Quantum free energy of scalar vibrations on the honeycomb lattice at T = 1/8

The infinite honeycomb lattice has sites A and B in each cell (r₁,r₂). The bonds are A–B, A–B(−1,0), A–B(0,−1) and their translates, where a bare letter means cell 0. Each site has one displacement u, with mass 1 and a pinning energy (1/2)u². Bonds have energy ½κ(u − u′)², with κ = 1 on every bond. With ħ and Boltzmann's constant 1, bound W, the excess of the quantum over the classical free energy per mode.

Bounds are rounded outwards (lower ones down, upper ones up), and the gaps between them come from the printed numbers.

W is the mean of g = T ln(sinh y/y), y = 4√x, over the eigenvalues x = ω² of D, the matrix of force constants. As a sum of T ln(1 + x/ν²) over Matsubara frequencies ν, g(x) has derivatives of alternating sign. The largest absolute row sum of D is 7, so x ≤ 7, and pinning gives x ≥ 1.

Summing the squares in a row of Dᵏ gives the diagonal of D²ᵏ.
D²: 4² + 3×1² = 19; D⁴: 19² + 3×8² + 6×1² = 559; D⁶: 100² + 3×53² + 6×12² + 3×2² + 6×1² = 19309; D⁸: 559² + 3×336² + 6×104² + 3×32² + 6×16² + 6×2² + 6×1² = 720703.

For k = 0, 1, …, the moments mₖ = ⟨xᵏ⟩ begin 1, 4, 19, 100, 559, 3244, 19309, 117100. The means of (7 − x)xᵏ begin 3, 9, 33, 141, 669, 3399. Those of (x − 1)xᵏ begin 3, 15, 81, 459, 2685, 16065, and with both factors 6, 24, 108, 528.

A Gauss, Radau or Lobatto rule replaces the spectrum by a few weighted nodes with the same moments up to order K, fixing none, one or both ends of x's range as nodes. The others are the roots of a polynomial that is orthogonal under the weight which vanishes at those ends. The rule integrates a Hermite interpolant of g, whose remainder has one sign, so rules with a node at 1 give lower bounds and the others upper bounds.
K = 1: Lobatto gives (1/2) g(1) + (1/2) g(7) ≈ 0.1200 + 0.4707, so W ≥ 0.590.
   Gauss gives g(4), so W ≤ 0.654.
K = 2: Radau gives (1/4) g(1) + (3/4) g(5) ≈ 0.060 + 0.568, so W ≥ 0.628.
   Radau gives (3/4) g(3) + (1/4) g(7) ≈ 0.4031 + 0.2353, so W ≤ 0.639.
K = 3: Lobatto gives (1/6) g(1) + (2/3) g(4) + (1/6) g(7) ≈ 0.0400 + 0.4356 + 0.1569, so W ≥ 0.6325.
   Gauss, from the roots of x² − 8x + 13, gives 0.5000 g(4 − √3) + 0.5000 g(4 + √3) ≈ 0.22094 + 0.41401, so W ≤ 0.6350.
K = 4: Radau, from the roots of x² − 9x + 18, gives (1/10) g(1) + (1/2) g(3) + (2/5) g(6) ≈ 0.02400 + 0.26872 + 0.34113, so W ≥ 0.63385.
   Radau, from the roots of x² − 7x + 10, gives (2/5) g(2) + (1/2) g(5) + (1/10) g(7) ≈ 0.161541 + 0.378757 + 0.094133, so W ≤ 0.63444.
K = 5: Lobatto, from the roots of x² − 8x + 14, gives (1/14) g(1) + 0.42857 g(4 − √2) + 0.42857 g(4 + √2) + (1/14) g(7) ≈ 0.01714 + 0.20773 + 0.34197 + 0.06724, so W ≥ 0.63408.
   Gauss, from the roots of x³ − 12x² + 43x − 44, gives 0.3000 g(4 − √5) + (2/5) g(4) + 0.3000 g(4 + √5) ≈ 0.110598 + 0.261371 + 0.262284, so W ≤ 0.63426.
K = 6: Radau, from the roots of 2x³ − 27x² + 113x − 142, gives (1/18) g(1) + 0.3711487 g(2.329576) + 0.3587804 g(4.738486) + 0.21451535 g(6.4319382) ≈ 0.0133349 + 0.1671510 + 0.2623548 + 0.1913055, so W ≥ 0.634146.
   Radau, from the roots of 2x³ − 21x² + 65x − 58, gives 0.21451535 g(1.568062) + 0.35878041 g(3.261514) + 0.37114868 g(5.670424) + (1/18) g(7) ≈ 0.0725192 + 0.2042056 + 0.3051764 + 0.0522959, so W ≤ 0.634198.

Gaps are relative to the last row's midpoint, W ≈ 0.634, and K = 9 is skipped.
K | W ≥ | W ≤ | gap/W
6 | 0.634146 | 0.634198 | 0.0082%
7 | 0.634163 | 0.634180 | 0.0027%
8 | 0.6341713 | 0.6341763 | 0.00079%
10 | 0.63417373 | 0.63417427 | 8.5×10⁻⁵%
These rules and 20 exact moments took 0.05 s. The Wigner–Kirkwood series begins 4/3 − 152/45 + 10240/567 − 572416/4725 ≈ −105.1, with growing terms. At K = 8, knowing only x ≤ 14 gives W ≤ 0.6341783, and having no ceiling W ≤ 0.6341800, which multiply the gap by 1.4 and 1.7. A floor of 0 in place of 1 gives W ≥ 0.6341594, which multiplies it by 3.4.

The derivatives of √x and ln x alternate too, so the K = 10 rules put the zero-point energy per mode at 0.9736135 ≤ ⟨ω⟩/2 ≤ 0.9736162. Applied to T ln(2 sinh y), which includes the classical T ln(ω/T), they give the whole free energy per mode, 0.9736117 ≤ f ≤ 0.9736146.